The second electron miniband of a nonpolar ZnO/MgZnO superlattice with eight layers in 10.1 nm

At zero in-plane momentum, an electron's envelope u(z) has H = −(d/dz) p (d/dz) + V, with p = (38.1/m) meV nm² for a relative mass m. These model layers repeat without end:

layer | material | d (nm) | V (meV) | m
1 | Mg0.3Zn0.7O | 0.5 | 420 | 0.3
2 | ZnO | 1.5 | 0 | 0.24
3 | Mg0.3Zn0.7O | 0.8 | 420 | 0.3
4 | ZnO | 2 | 0 | 0.24
5 | Mg0.3Zn0.7O | 0.8 | 420 | 0.3
6 | ZnO | 2 | 0 | 0.24
7 | Mg0.3Zn0.7O | 0.5 | 420 | 0.3
8 | ZnO | 2 | 0 | 0.24

Enclose miniband 2 for all Bloch vectors, in meV.

All bounds are rounded outwards (lower ones down, upper ones up). Widths, gaps and percentages come from the printed bounds.

A free (Neumann) cut lets u jump, so it can only lower the levels. A hard (Dirichlet) one forces u = 0, and can only raise them. Neither leaves any dependence on the Bloch vector. Cutting all eight interfaces leaves boxes with levels V + p(jπ/d)², from j = 0 if free and j = 1 if hard. Here p ≈ 127, 158.75, 127, 158.75, 127, 158.75, 127, 158.75 and pπ²/d² ≈ 5014, 696, 1958, 392, 1958, 392, 5014, 392. Rounded outwards, the free levels start 0, 0, 0 and the hard ones 392, 392, 392.

Cutting through the middles of layers 1, 3, 5 and 7 leaves four wells.

between layers | lowest free levels ≥ | lowest hard levels ≤
1 and 3 | 106.4 | 320.5
3 and 5 | 92.2 | 193.4, 782.6
5 and 7 | 80.8, 402.7 | 212.8, 859.7
7 and 1 | 70.1, 401.0 | 235.2

Sorted, these put miniband 2 in [80.8, 212.8] and miniband 3 above 92.2, which doesn't separate them.

Each level is certified by a count. A layer's solution with end values u and w gives ⟨H − E⟩ = a(u² + w²) − 2buw, where q = √(|E − V|/p), a = pq cot qd and b = pq/sin qd (hyperbolic if E < V). Adding these forms gives an exact Schur complement, a cyclic matrix in which neighbouring interfaces couple by −b (the last by +b if u is antiperiodic). So the levels below E number Σ ⌊qd/π⌋, over layers with E > V, plus that matrix's negative pivots (Wittrick–Williams).

By Floquet theory the bottom of miniband 2 is the second antiperiodic level. At E = 108.3, with p and q unrounded in the later columns:

layer | E − V | q | qd | a | b
1 | −311.7 | 1.5666 | 0.783 | 303.942 | 229.771
2 | 108.3 | 0.8260 | 1.239 | 45.185 | 138.688
3 | −311.7 | 1.5666 | 1.253 | 234.291 | 123.720
4 | 108.3 | 0.8260 | 1.652 | −10.660 | 131.553
5 | −311.7 | 1.5666 | 1.253 | 234.291 | 123.720
6 | 108.3 | 0.8260 | 1.652 | −10.660 | 131.553
7 | −311.7 | 1.5666 | 0.783 | 303.942 | 229.771
8 | 108.3 | 0.8260 | 1.652 | −10.660 | 131.553

From the interface before layer 1, the diagonal is 293.282, 349.127, 279.476, 223.631, 223.631, 223.631, 293.282, 293.282 and the corner entry 131.553. These rounded entries have pivots 293, 169, 166, 131, 91.8, 56.9, −10.9, 25.4, of the same signs as the exact ones, so the count is 0 + 1 = 1 and the bottom is above 108.3.

The top of miniband 2 is the second periodic level. At E = 130.9:

layer | E − V | q | qd | a | b
1 | −289.1 | 1.5088 | 0.754 | 300.45 | 231.42
2 | 130.9 | 0.9081 | 1.362 | 30.53 | 147.35
3 | −289.1 | 1.5088 | 1.207 | 229.26 | 125.88
4 | 130.9 | 0.9081 | 1.816 | −36.09 | 148.60
5 | −289.1 | 1.5088 | 1.207 | 229.26 | 125.88
6 | 130.9 | 0.9081 | 1.816 | −36.09 | 148.60
7 | −289.1 | 1.5088 | 0.754 | 300.45 | 231.42
8 | 130.9 | 0.9081 | 1.816 | −36.09 | 148.60

From the interface before layer 1, the diagonal is 264.36, 330.98, 259.79, 193.17, 193.17, 193.17, 264.36, 264.36 and the corner entry −148.60. These rounded entries have pivots 264, 128, 90.7, 18.4, −1004, 209, 159, −1.5, of the same signs as the exact ones, so the count is 0 + 2 = 2 and the top is below 130.9.

Bisecting on the same count gives the levels for each choice of cut:

cut at | bottom ≥ | top ≤ | excess over the last row's width | time
every interface | 0 | 392 | 1642% | –
every barrier | 80.8 | 212.8 | 487% | 0.4 s
middle of layer 1 only | 106.1 | 133.8 | 23% | 86 ms on average
middle of layer 2 only | 107.89 | 130.82 | 1.9% | –
middle of layer 3 only | 106.0 | 136.4 | 35% | –
middle of layer 4 only | 108.1 | 144.6 | 62% | –
middle of layer 5 only | 103.9 | 139.6 | 59% | –
middle of layer 6 only | 100.1 | 130.9 | 37% | –
middle of layer 7 only | 90.1 | 137.4 | 110% | –
middle of layer 8 only | 93.6 | 143.0 | 120% | –
no cut | 108.32 | 130.82 | – | 0.1 s

The free cut in layer 7 loses about 18 at the bottom. Adding γu² just after it and subtracting γu² just before it changes nothing in the uncut crystal, but makes the bound 108.22 at γ = −640, 108.32 at γ = −1300 and 108.29 at γ = −2600 meV nm. These γ are chosen from the uncut crystal's edge state, as about half, once and twice its p(du/dz)/u ≈ −1279 there.

With no cut, the bottom is also at most 108.33 and the top at least 130.81, so the width lies in [22.48, 22.50]. Miniband 1 ends in [88.97, 88.98], so the gap below lies in [19.34, 19.36]. Miniband 3 starts in [145.12, 145.13], so the gap above lies in [14.30, 14.32].